Effective mass along ∇y from the ground state's density, in a body-centred orthorhombic lattice with space group Imm2

In the infinite continuum, H = −∇² + (∇²√ρ)/√ρ has ground state √ρ, where

ρ = 1 − 0.4 C₁ − 0.25 C₂ + 0.25 C₃
C₁ = cos x cos y
C₂ = cos x cos z
C₃ = cos y sin z

The coordinates are the phases of the reciprocal basis vectors, in which ∇² = ∂x² + 1.5∂y² + 2∂z². For small k along ∇y the lowest band is φ|k|². Bound φ = m/m*, which is also a mean-field condensate's superfluid fraction at this density.

Bounds and percentage ranges are rounded outwards (lower limits down, upper ones up). Percentages come from the printed numbers.

For periodic u, the state √ρ exp(iκ(y + u)) has energy κ²J, where J = ⟨ρ|∇(y + u)|²⟩ is a mean over the cell. The best u is exact to order κ², so φ = min J/1.5. Subdividing the cell proves 0.24 ≤ ρ ≤ 1.76, so φ ≥ 0.24. By Cauchy–Schwarz, any conserved current also gives a lower bound. A uniform one gives φ ≥ 1/⟨1/ρ⟩ ≥ 0.91, and straight streamlines (Leggett) the mean of each line's harmonic mean, φ ≥ 0.93. At fixed y, ρ averages to 1, so no u(y) improves on φ ≤ 1.

Any u has a residual r = ∇·ρ∇(y + u), and correcting it would lower J by exactly ⟨r (−∇·ρ∇)⁻¹ r⟩. Replacing ρ there by its extremes puts the minimum between J − R/0.24 and J − R/1.76, where R = ⟨r (−∇²)⁻¹ r⟩. These nine waves are needed, with −∇²f = tf:

wave | t | mean square
f₁ = cos x sin y | 2.5 | 1/4
f₂ = sin y sin z | 3.5 | 1/4
f₃ = sin y cos z | 3.5 | 1/4
f₄ = sin 2y | 6 | 1/2
f₅ = cos 2x sin y cos z | 7.5 | 1/8
f₆ = cos x sin 2y sin z | 9 | 1/8
f₇ = cos 2x sin 2y | 10 | 1/4
f₈ = cos x sin y sin 2z | 10.5 | 1/8
f₉ = sin 2y cos 2z | 14 | 1/4

∇y·∇C₁ = −1.5 f₁, ∇y·∇C₂ = 0 and ∇y·∇C₃ = −1.5 f₂. So u = 0 has r = 0.6 f₁ − 0.375 f₂ and R = 0.6²×(1/4)/2.5 + 0.375²×(1/4)/3.5 ≈ 0.04604464, giving 0.872 ≤ φ ≤ 0.983, which gains nothing from below. Next vary u in f₁ and f₂.

−∇·(C₁∇f₁) = (3/4) f₄ + (5/4) f₇
−∇·(C₂∇f₁) = (3/4) f₃ + (7/4) f₅
−∇·(C₃∇f₁) = 2 f₆
−∇·(C₁∇f₂) = (5/2) f₆
−∇·(C₂∇f₂) = (11/4) f₈
−∇·(C₃∇f₂) = (3/4) f₄ − (7/4) f₉

With coefficients c₁ and c₂, J = 1.5 − 0.3 c₁ + 0.1875 c₂ + 0.625 c₁² + 0.875 c₂². Near its minimum, u = 0.24 f₁ − 0.11 f₂ has J ≈ 1.45396 and
r = 0.01 f₂ + 0.045 f₃ + 0.092625 f₄ + 0.105 f₅ − 0.23 f₆ + 0.12 f₇ − 0.075625 f₈ − 0.048125 f₉.
Then R ≈ 0.00225 (its largest parts being 33% from f₆, 32% from f₄ and 16% from f₇), so 0.9630 ≤ φ ≤ 0.9685. The best u has the symmetry of ∇y·∇ρ, and all such waves up to a cutoff give:

symmetrized waves in u | J/1.5 ≤ | φ ≥ | φ ≤ | width/(1 − φ) | time
3 with t ≤ 3.5 | 0.9693 | 0.9634 | 0.9685 | 16% | 0.9 ms
8 with t ≤ 9 | 0.9681 | 0.9663 | 0.9679 | 4.9% | 1 ms
19 with t ≤ 17 | 0.96760 | 0.96740 | 0.96758 | 0.55% | 1 ms
42 with t ≤ 28 | 0.967542 | 0.967521 | 0.967539 | 0.055% | 1 ms
93 with t ≤ 46.5 | 0.9675348 | 0.9675332 | 0.9675346 | 0.0043% | 2 ms
206 with t ≤ 78.5 | 0.96753421 | 0.96753411 | 0.96753419 | 0.00025% | 4 ms

So 1.03355520 ≤ m*/m ≤ 1.03355530. Second order in ρ − 1 gives 1 − 0.04604464/1.5, which is provably too high, by 5.4% to 5.5% of 1 − φ. Along ∇x, φ lies in [0.9777, 0.9778], so that direction is lighter. Along ∇z, φ lies in [0.9795, 0.9796], so that direction is lighter.

Changing the modulation gives:

ρ | second order | certified φ
1 − 0.2 C₁ − 0.125 C₂ + 0.125 C₃ | 0.9923 | [0.9922, 0.9923]
1 − 0.25 C₂ + 0.25 C₃ | 0.9933 | [0.9932, 0.9933]
1 − 0.4 C₁ + 0.25 C₃ | 0.9693 | [0.9679, 0.9680]
1 − 0.4 C₁ − 0.25 C₂ | 0.9760 | [0.9751, 0.9752]